Is there a gap in a qutrit chain with the moves 021 ↔ 101 ↔ 122 and 211 ↔ 222?

Each site of an infinite chain has the states |0⟩, |1⟩, |2⟩, and H = Σhᵢ, where hᵢ acts on 3 consecutive sites as P₁ + P₂ + P₃, with orthogonal projectors on
P₁: 2|021⟩ − 3|101⟩ + |122⟩
P₂: |211⟩ − |222⟩
P₃: the span of |010⟩, |221⟩
Bound Δ, the infimum of the positive spectrum over all finite defects and domain walls between zero-energy states.

All bounds are rounded outwards (lower ones down, upper ones up). The percentage after “at least” comes from the printed bounds, and is rounded down.

Up to period 3, the repeating patterns on which no term acts are 0, 1, 02, 12, 002, 012 and 022.

Upper bounds. H maps a finite defect in such patterns only to other shapes and positions of it, and any positive level among these is at least Δ. A search of hundreds of defects for low levels gave these examples:
- …111 01 000…, …111 22 000… and …111 021 000… form a closed class, which stays in place. On it 14H = [[23,−3,−6], [−3,1,2], [−6,2,4]]. Here there is 1 zero mode, and the next level is (14 − 3√14)/14 ≤ 0.1983.
- …000 1021 000…, …000 1101 000… and …000 1122 000… form a closed class, which stays in place. On it 14H = [[18,−6,2], [−6,23,−3], [2,−3,1]]. Here the lowest level is (14 − √182)/14 ≤ 0.03638.
- …111 002112 000… belongs to a closed class of 40 shapes, which stays in place. Here the lowest level is at most 0.02450.
- …000 2020211 000… reaches 170 shapes. Keeping 3, 10, 40, 170 of them, always adding the narrowest neighbour (widths up to 7, 7, 8, 8), and minimizing ⟨H²⟩/⟨H⟩, which ignores zero modes, gives Δ ≤ 0.966, 0.0855, 0.0314, 0.0221.

On 4 sites, h₁+h₂ splits the strings on which it acts into connected classes. Those with the lowest nonzero levels are:
0021 0101 0122 (and 1 more with this spectrum): [[4,−6,2], [−6,23,−3], [2,−3,1]]/14, characteristic polynomial x(14x² − 28x + 5), eigenvalues 0, (14 − 3√14)/14, (14 + 3√14)/14
0211 0222 1011 1221: [[11,−7,−6,2], [−7,7,0,0], [−6,0,9,−3], [2,0,−3,15]]/14, characteristic polynomial x(x − 1)(14x² − 28x + 11), eigenvalues 0, (14 − √42)/14, 1, (14 + √42)/14
2111 2221: [[1,−1], [−1,3]]/2, characteristic polynomial 2x² − 4x + 1, eigenvalues (2 − √2)/2, (2 + √2)/2
2112 2211 2222: [[1,0,−1], [0,3,−1], [−1,−1,2]]/2, characteristic polynomial (x − 1)(4x² − 8x + 1), eigenvalues (2 − √3)/2, 1, (2 + √3)/2

On 5 sites, h₁+h₂+h₃ has these lowest classes:
00211 00222 01011 01221: [[11,−7,−6,2], [−7,7,0,0], [−6,0,23,−3], [2,0,−3,15]]/14, characteristic polynomial (x − 1)²(7x² − 14x + 1), eigenvalues (7 − √42)/7, 1 (×2), (7 + √42)/7
00212 01012 01211 01222: [[4,−6,0,2], [−6,23,0,−3], [0,0,7,−7], [2,−3,−7,8]]/14, characteristic polynomial x(x − 1)(28x² − 56x + 9), eigenvalues 0, (14 − √133)/14, 1, (14 + √133)/14
the 13 strings connected to 02021: eigenvalues 0 (×2), 0.0829, 0.126, 0.189, 0.209, …
02112 02211 02222 10112 12212: [[11,0,−7,−6,2], [0,21,−7,0,0], [−7,−7,14,0,0], [−6,0,0,9,−3], [2,0,0,−3,15]]/14, characteristic polynomial (x − 1)(56x⁴ − 224x³ + 282x² − 116x + 9), eigenvalues 0.100, 0.607, 1, 1.39, …
21120 22110 22220: [[1,0,−1], [0,3,−1], [−1,−1,2]]/2, characteristic polynomial (x − 1)(4x² − 8x + 1), eigenvalues (2 − √3)/2, 1, (2 + √3)/2
22021 22101 22122: [[4,−6,2], [−6,23,−3], [2,−3,15]]/14, characteristic polynomial (x − 1)(7x² − 14x + 2), eigenvalues (7 − √35)/7, 1, (7 + √35)/7

Lower bounds. Let εₘ be the least nonzero level of m consecutive terms with open ends. Terms more than 2 apart commute, so their products are ≥ 0, and ‖h‖ ≤ 1. Squaring the block and adding its translates, as Knabe did, then gives Δ ≥ (mεₘ − 2²)/(m − 2), which no length below makes positive. A semidefinite program also looks for a γ for which H² − γH splits into positive m-term pieces and positive distant products, so Δ ≥ γ.
m | largest matrix | εₘ ≥ | in the class of | unknowns in the program | γ | seconds
3 | 13 | 0.0741 | 00211 | 34 | fails (≈ −0.64) | 0.08
4 | 27 | 0.0363 | 010210 | 234 | fails (≈ −0.23) | 0.3
5 | 74 | 0.0244 | 0202112 | 1466 | fails (≈ −0.070) | 2
6 | 170 | 0.0241 | 21020211 | – | not run | 0.4

So Δ ≤ 0.0221, and none of these lower bounds is positive. The level ε₆ exceeds Δ by at least 9.0%.